Closed-form bounds for a C₁₈H₁₂ hydrocarbon with four hexagons in the Hubbard model

The molecule is C₁₈H₁₂, with the SMILES C=Cc1cc2ccc3cccc4ccc(c1)c2c34. Its 18 carbons, numbered in that order, have one π orbital each, and the 21 bonds are 1–2–…–16, 17–18, 3–16, 5–17, 8–18, 12–18 and 15–17. The Hamiltonian is H = −t Σ hᵢⱼ + U Σ nᵢ↑nᵢ↓, where hᵢⱼ = Σσ (c†ᵢσ cⱼσ + h.c.) hops along a bond. Here t = 1 and U = 12, so energies are in units of t.

We bracket E₀, the lowest energy of this finite lattice model with 18 π electrons, from the bond graph and its spectrum. Working figures are rounded, while bounds come from interval arithmetic.

Bounds are rounded outwards (lower ones down, upper ones up), and working figures to the nearest. Gaps and percentages come from the printed bounds, and a percentage after “at least” is rounded down.

The graph is bipartite, with the nine atoms 1, 3, 5, 7, 9, 11, 13, 15 and 18 on one sublattice and nine on the other, so by Lieb's theorem the ground state has spin 0. Its adjacency matrix A has no zero eigenvalues, and the eigenvalues are ±x, where y = x² solves y⁹ − 21y⁸ + 179y⁷ − 809y⁶ + 2122y⁵ − 3320y⁴ + 3061y³ − 1573y² + 396y − 36 = 0. So x = 2.54414, 2.08336, 1.80194, 1.60892, 1.24698, 1.08543, 1, 0.64820 and 0.44504. Dropping the repulsion gives E₀ ≥ −2Σx ≥ −24.929.

At half filling the repulsion equals 6Σ(nᵢ − 1)². Give each atom all of its repulsion and half of each hop. Its d neighbours act as one orbital with hopping √d/2, so that star's lowest energy is 3 − √(9 + d). With one of degree 1, 10 of degree 2 and seven of degree 3, E₀ ≥ −0.1623 − 10×0.3167 − 7×0.4642 = −6.5787.

Langer and Mattis's bound splits H − 54 by spin, into two copies of Tσ + 3Σsᵢ(nᵢσ − ½), where Tσ is one spin's hopping and sᵢ = 2nᵢ,−σ − 1 = ±1 is conserved. With s the diagonal matrix of those signs, each is at least −½tr√(A² + 9 − 3(As + sA)). Changing sign on one sublattice reverses only the last term, so by concavity it can be dropped:
E₀ ≥ 54 − tr√(A² + 9) ≈ 54 − 2(3.9335 + 3.6524 + 3.4996 + 3.4042 + 3.2488 + 3.1903 + 3.1623 + 3.0692 + 3.0328) = −6.3862, and the certified bound is E₀ ≥ −6.387.

For upper bounds, let the two spins fill the negative levels of −A with opposite staggered potentials ±Δ. At Δ = 5.8, with ω = √(x² + Δ²), each eigenvalue ±x contributes −x²/ω to the hopping energy and Δ/ω to the total staggered moment.

x | eigenvalues | ω | x²/ω | Δ/ω
2.54414 | 2 | 6.33345 | 1.02198 | 0.91577
2.08336 | 2 | 6.16282 | 0.70429 | 0.94113
1.80194 | 2 | 6.07347 | 0.53462 | 0.95497
1.60892 | 2 | 6.01902 | 0.43007 | 0.96361
1.24698 | 2 | 5.93253 | 0.26211 | 0.97766
1.08543 | 2 | 5.90069 | 0.19966 | 0.98294
1.00000 | 2 | 5.88558 | 0.16991 | 0.98546
0.64820 | 2 | 5.83611 | 0.07199 | 0.99381
0.44504 | 2 | 5.81705 | 0.03405 | 0.99707

The hopping energy is −6.85736, and the moment per atom is m = 0.968047. Each atom's double occupancy is (1 − mᵢ²)/4, and uneven moments only lower the total, so this spin-density wave's repulsion is at most 54(1 − m²) ≈ 3.39579, and E₀ ≤ −3.461. A self-consistent unrestricted determinant reaches −3.464, with |n↑ − n↓| = 0.99 (1), 0.97 (2, 4, 6, 7, 9, 10, 11, 13, 14, 16) and 0.96 (3, 5, 8, 12, 15, 17, 18) on the atoms in brackets.

A product of singlets puts the six-electron ground state on the hexagons {3, 4, 5, 15, 16, 17} and {8, 9, 10, 11, 12, 18} (at most −1.3998 each) and the two-electron one on 1–2, 6–7 and 13–14 (6 − √40 = −0.3246 each). The other six bonds average to zero, so E₀ ≤ −3.773.

With the product of singlets, −6.387 ≤ E₀ ≤ −3.773, a gap of 69% of that state's binding energy from separate atoms. A matrix-product state of bond dimension 200 reaches −4.526, so at least 28% of that gap is on the upper side. The ground state is also a trial state at any other U′, with energy E₀ + (U′ − 12)D, where D = Σ⟨nᵢ↑nᵢ↓⟩. Langer and Mattis's bound is −10.189 at U′ = 6.5 and −2.893 at U′ = 28.5, so (−2.893 + 4.526)/16.5 ≤ D ≤ (−4.526 + 10.189)/5.5. The mean double occupancy D/18 therefore lies between 0.005 and 0.058.